Bazley against Temple for (K⁻, π⁻, ¹²C)

With rounded mass ratios and Coulomb forces alone, (K⁻, π⁻, ¹²C) has masses 7/2, 1 and 80 and charges −1, −1 and 6. In the 3D continuum (ħ = 1),
H = p₁²/7 + p₂²/2 + p₃²/160 + 1/r₁₂ − 6/r₁₃ − 6/r₂₃.
E is the bottom of the spectrum at zero total momentum.

Final and intermediate bounds are rounded outwards (lower ones down, upper ones up), with the masses around a fixed centre rounded up. Gaps come from the printed bounds.

1. Bazley's projection. Since p₃² = (p₁ + p₂)² = 2p₁²/3 − 2p₂² + 3((1/3)p₁ + p₂)², the kinetic energy is at least that of masses 3.41 and 1.03 around a fixed centre. Without 1/r₁₂ the ground state is exp(−20.46r₁₃ − 6.18r₂₃), at −61.38 − 18.54 = −79.92, and the next level is 13.905 higher. That alone gives E ≥ −79.92. The bare ground state has ⟨r₁₂⟩ = 3/40.92 + 3/12.36 − (3·20.46² + 7·20.46·6.18 + 3·6.18²)/(2·26.64³) ≤ 0.2564, so by Cauchy–Schwarz 1/r₁₂ is at least 1/0.2564 times its projector. That lifts this one state and leaves the next level where it is.
E ≥ −79.92 + min(1/0.2564, 13.905) ≥ −76.020. It also shows that H's second level is at least −66.015.

2. Unscreened exponents. For ψ = exp(−20.1r₁₃ − 5.93r₂₃),
Hψ/ψ = −874081683/11200000 − 33/(5600r₁₃) + 0.004125/r₂₃ + 1/r₁₂ − 1.4899125·cos θ, with θ the angle at 3.
1/r₁₃ has mean and standard deviation 20.1, and 1/r₂₃ has 5.93; cos θ has mean 0 and variance 1/3. These are independent. Particle 2's cloud has the potential 1/r − (5.93 + 1/r)e^(−11.86r), and ⟨1/r₁₂²⟩ = ∫k dk/((1 + k²/1616.04)(1 + k²/140.6596))².
⟨1/r₁₂⟩ = 20.1·5.93·(20.1² + 3·20.1·5.93 + 5.93²)/26.03³ ≈ 5.384588
⟨1/r₁₂²⟩ = 2·119.193²·439.1749/368.8451² − 8·119.193⁴·ln(20.1/5.93)/368.8451³ ≈ 52.44386, so Var(1/r₁₂) ≈ 23.450
⟨1/(r₁₂r₁₃)⟩ = 20.1²·5.93·31.96/26.03² ≈ 113.0070, so their covariance is about 4.7768
⟨1/(r₁₂r₂₃)⟩ = 5.93²·20.1·46.13/26.03² ≈ 48.12166, so their covariance is about 16.191
⟨cos θ/r₁₂⟩ = 119.193²/26.03³ ≈ 0.80552
H's mean is −874081683/11200000 − (33/5600)·20.1 + 0.004125·5.93 + 5.384588, between −72.753 and −72.752, so E ≤ −72.752. Its variance, about ((33/5600)·20.1)² + (0.004125·5.93)² + 1.4899125²/3 + 23.450 − (33/2800)·4.7768 + 0.00825·16.191 − 2.979825·0.80552, is at most 21.89.
Temple's inequality, mean − variance/(second level − mean), gives E ≥ −72.753 − 21.89/(72.752 − 66.015) ≥ −76.003.

3. Screened exponents. For ψ = exp(−20r₁₃ − 5r₂₃),
Hψ/ψ = −16195/224 − 1/(28r₁₃) − 0.9375/r₂₃ + 1/r₁₂ − 1.25·cos θ.
1/r₁₃ has mean and standard deviation 20, and 1/r₂₃ has 5.
⟨1/r₁₂⟩ = 20·5·(20² + 3·20·5 + 5²)/25³ = 4.64
⟨1/r₁₂²⟩ = 2·100²·425/375² − 8·100⁴·ln(20/5)/375³ ≈ 39.4138, so Var(1/r₁₂) ≈ 17.884
⟨1/(r₁₂r₁₃)⟩ = 20²·5·30/25² = 96, so their covariance is about 3.2
⟨1/(r₁₂r₂₃)⟩ = 5²·20·45/25² = 36, so their covariance is about 12.8
⟨cos θ/r₁₂⟩ = 100²/25³ = 0.64
H's mean is −16195/224 − (1/28)·20 − 0.9375·5 + 4.64, between −73.061 and −73.060, so E ≤ −73.060. Its variance, about ((1/28)·20)² + (0.9375·5)² + 1.25²/3 + 17.884 − (1/14)·3.2 − 1.875·12.8 − 2.5·0.64, is at most 15.06.
Temple's inequality gives E ≥ −73.061 − 15.06/(73.060 − 66.015) ≥ −75.199.

4. Retuned exponents, aimed at Temple's bound. For ψ = exp(−20.1r₁₃ − 5.4r₂₃),
Hψ/ψ = −8400339/112000 − 33/(5600r₁₃) − 0.5325/r₂₃ + 1/r₁₂ − 1.35675·cos θ.
1/r₁₃ has mean and standard deviation 20.1, and 1/r₂₃ has 5.4.
⟨1/r₁₂⟩ = 20.1·5.4·(20.1² + 3·20.1·5.4 + 5.4²)/25.5³ ≈ 4.966962
⟨1/r₁₂²⟩ = 2·108.54²·433.17/374.85² − 8·108.54⁴·ln(20.1/5.4)/374.85³ ≈ 44.92990, so Var(1/r₁₂) ≈ 20.259
⟨1/(r₁₂r₁₃)⟩ = 20.1²·5.4·30.9/25.5² ≈ 103.6726, so their covariance is about 3.8367
⟨1/(r₁₂r₂₃)⟩ = 5.4²·20.1·45.6/25.5² ≈ 41.10248, so their covariance is about 14.281
⟨cos θ/r₁₂⟩ = 108.54²/25.5³ ≈ 0.71049
H's mean is −8400339/112000 − (33/5600)·20.1 − 0.5325·5.4 + 4.966962, between −73.031 and −73.030, so E ≤ −73.030. Its variance, about ((33/5600)·20.1)² + (0.5325·5.4)² + 1.35675²/3 + 20.259 − (33/2800)·3.8367 − 1.065·14.281 − 2.7135·0.71049, is at most 11.98.
Temple's inequality gives E ≥ −73.031 − 11.98/(73.030 − 66.015) ≥ −74.739.

Result: −74.739 ≤ E ≤ −73.060. Relative to the trial state's total binding, 73.060, the gaps are 9.4% (no repulsion), 4.1% (Bazley), 4.0% (Temple, unscreened exponents), 2.9% (Temple, screened exponents) and 2.3% (Temple, retuned exponents). A large basis gives −73.090 (uncertified), 1.649 above the lower bound and 0.03 below the upper. By Eckart's inequality, the ground state's weight in exp(−20r₁₃ − 5r₂₃) is at least (73.060 − 66.015)/(74.739 − 66.015) ≥ 0.80.